Moment hierarchy for the spin-1/2 Heisenberg model on the line graph of the PtS net, J = (1, 1, 1, 1, 1)

Spins 1/2 sit on the infinite line graph of the PtS net (a site on each of its bonds, with two sites joined if those bonds meet). Its 3D cell has eight sites (A1 to A8), and A4(0,1,0) is A4 shifted by (0,1,0) cells. Each cell's 24 bonds form five symmetry classes:
class 1, J₁ = 1: A1–A2, A3–A4, A5–A8, A6–A7 (making dimers)
class 2, J₂ = 1: A1–A4(0,1,0), A2–A3(0,1,0), A5–A6, A7–A8 (making dimers)
class 3, J₃ = 1: A1–A3(0,1,0), A2–A4(0,1,0), A5–A7, A6–A8 (making dimers)
class 4, J₄ = 1: A1–A6(1,0,1), A1–A8(0,0,1), A2–A5, A2–A7(1,0,0), A3–A6(1,0,1), A3–A8(0,0,1), A4–A5, A4–A7(1,0,0) (making squares)
class 5, J₅ = 1: A1–A3, A2–A4, A5–A7(1,0,0), A6–A8(−1,0,0) (making dimers)
H = Σ J Sᵢ·Sⱼ counts each bond once, with ħ = 1. Bound the ground-state energy per site, e.

Bounds and proved ranges are rounded outwards (lower ends down, upper ends up), and a tiny safety margin can shift even round values. Gaps and percentages come from the printed numbers.

Let c₁, c₂, c₃, c₄, c₅ be the means of ⟨S·S⟩ over each class. Then e = 0.5 c₁ + 0.5 c₂ + 0.5 c₃ + c₄ + 0.5 c₅. Adding angular momenta shows 2c₄ + c₅ ≥ −3/4 on a triangle (A1, A3, A8(0,0,1)) and c₁ + c₂ + c₃ ≥ −3/4 on a triangle (A1, A2, A3(0,1,0)). Multiplying by 0.5 and 0.5 and summing gives e ≥ −0.7500.

Any state bounds e from above. These repeat a unit along the given cell vectors, perhaps with commuting or disjoint gates on top, so that interval arithmetic can evaluate them on the infinite lattice.
optimized unit | repeated by | e ≤
eight unentangled spins | (1,0,0) (0,1,0) (0,0,1) | −0.25 + 10⁻⁶
eight spins with 24 commuting gates exp(−iθSᶻSᶻ), one a bond, in local axes | (1,0,0) (0,1,0) (0,0,1) | −0.4331
one 16-site cluster | (1,1,0) (1,−1,0) (0,0,1) | −0.4413
one 16-site cluster joined by three 4-site gates | (1,1,0) (1,−1,0) (0,0,1) | −0.4982

The matrix ⟨P†Q⟩ over any list of operators is positive semidefinite in every state. A ground state averaged over symmetries keeps its energy, so entries can be equated under translations and 16 point operations, and many vanish or coincide by spin symmetries and time reversal. Optimizing over the remaining entries, or moments, is a semidefinite program, whose dual certificate is verified in interval arithmetic. The list is centred on A1, with 1 included, and reach is the sum of an operator's sites' distances from the centre, in bonds. For example, with A1, A2, A4(0,1,0) as sites 0 to 2, the matrix's real part, summed over components, includes
P \ Q | S₀ | S₁ | S₂ | iS₀×S₁ | iS₀×S₂
S₀ | 3/4 | c₁ | c₂ | −c₁ | −c₂
S₁ | c₁ | 3/4 | c₃ | c₁ | 0
S₂ | c₂ | c₃ | 3/4 | 0 | c₂
iS₀×S₁ | −c₁ | c₁ | 0 | 3/8 − (1/2)c₁ | (1/2)c₃
iS₀×S₂ | −c₂ | 0 | c₂ | (1/2)c₃ | 3/8 − (1/2)c₂

rung | operators added (how many) | moments | e ≥ | relative gap to −0.4982 | uncertified c₁, c₂, c₃, c₄, c₅ | seconds
1 | Sᵢ to reach 1 (7) | 11 | −0.7501 | 51% | −0.25, −0.25, −0.25, −0.25, −0.25 | <0.1
2 | Sᵢ to reach 2 (24) | 57 | −0.7501 | 51% | −0.22, −0.26, −0.26, −0.26, −0.22 | <0.1
3 | Sᵢ·Sⱼ on bonds to reach 3 (30) | 170 | −0.6354 | 28% | −0.21, −0.21, −0.21, −0.21, −0.21 | <0.1
4 | Sᵢ×Sⱼ on bonds to reach 4 (50) | 600 | −0.5716 | 15% | −0.21, −0.18, −0.18, −0.18, −0.21 | 0.3
5 | rank-2 SᵢSⱼ on bonds to reach 3 (30) | 600 | −0.5716 | 15% | −0.21, −0.18, −0.18, −0.18, −0.21 | 0.3
6 | products of spins two steps apart to reach 2 (78) | 1318 | −0.5688 | 14% | −0.22, −0.18, −0.18, −0.18, −0.22 | 2
7 | three-spin products to reach 2 (60) | 1318 | −0.5617 | 13% | −0.21, −0.18, −0.18, −0.18, −0.21 | 2
8 | Sᵢ·Sⱼ on bonds to reach 4 (50); Sᵢ×Sⱼ on bonds to reach 6 (138); rank-2 SᵢSⱼ on bonds to reach 4 (50); three-spin products to reach 3 (140) | 4172 | −0.5331 | 7.0% | −0.32, −0.11, −0.11, −0.11, −0.32 | 34
Rank 2 is the symmetric traceless part of the tensor product, and pairs two steps apart get all three products. Three-spin products live on connected triples, as Sᵢ(Sⱼ·Sₖ) and Sᵢ·(Sⱼ×Sₖ).

Starting from rung 7's −0.5617, each group of operators is either dropped or extended by one shell, and the extensions' gains were used to choose rung 8:
operators | e ≥ if dropped | next reach (how many) | moments | e ≥ if extended
Sᵢ | −0.5673 | 3 (64) | 1974 | −0.5614
Sᵢ·Sⱼ on bonds | −0.5620 | 4 (50) | 1578 | −0.5614
Sᵢ×Sⱼ on bonds | −0.5677 | 5 (94) | 2580 | −0.5389
rank-2 SᵢSⱼ on bonds | −0.5617 | 4 (50) | 1578 | −0.5617
products of spins two steps apart | −0.5652 | 3 (198) | 2904 | −0.5606
three-spin products | −0.5688 | 3 (140) | 1553 | −0.5339
Dropping three-spin products costs most, 0.0071 or 11% of that rung's gap. Of the extensions that were run, that of three-spin products gains most, 0.0278 or 44% of that rung's gap. Adding Sᵢ·Sⱼ on bonds gained 0.1147 at first, but only 0.0003 of that is lost by dropping them now.

Rung 8 raises the −0.7500 worked out above to −0.5331, with a separate certificate that isn't printed. So −0.5331 ≤ e ≤ −0.4982, which is 0.2482 to 0.2831 below the unentangled state's −0.25. Diagonalizing 16 sites with periods (1,1,0) (1,−1,0) (0,0,1) gives an uncertified −0.5506, which the lower bound rules out for the infinite lattice. Minimizing and maximizing a mean under rung 7 and e ≤ −0.4982 bounds it too.
symmetry-averaged mean | rung 8, uncertified | best trial state | proved range
c₁ | −0.317 | −0.467 | −0.677 to 0.243
c₂ | −0.108 | −0.009 | −0.654 to 0.244
c₃ | −0.108 | −0.009 | not run
c₄ | −0.108 | −0.002 | not run
c₅ | −0.317 | −0.507 | −0.677 to 0.243
S·S on A1–A4 (2 steps) | 0.130 | not run | ≥ −0.325
S·S on A1–A6(0,0,1) (2 steps) | 0.020 | not run | −0.201 to 0.215
S·S on A1–A1(1,0,0) (3 steps) | −0.003 | not run | ≥ −0.462
S·S on A1–A3(1,0,0) (3 steps) | −0.005 | not run | not run
S·S on A1–A2(1,0,0) (4 steps) | 0.004 | not run | not run

At other values of J₄, rung 7 and a state with commuting gates, its repeating unit and angles chosen afresh for each row, give these bounds, beside some of the rung's uncertified means:
J₄ | e ≥ | e ≤ | relative gap | c₄ | S·S on A1–A4
0.25 | −0.5220 | −0.4207 | 24% | −0.01 | 0.16
0.5 | −0.5259 | −0.4221 | 25% | −0.02 | 0.15
0.75 | −0.5356 | −0.4252 | 26% | −0.06 | 0.13
1.25 | −0.6301 | −0.5155 | 22% | −0.35 | −0.02
1.5 | −0.7279 | −0.6038 | 21% | −0.42 | −0.06
2 | −0.9503 | −0.7902 | 20% | −0.46 | −0.06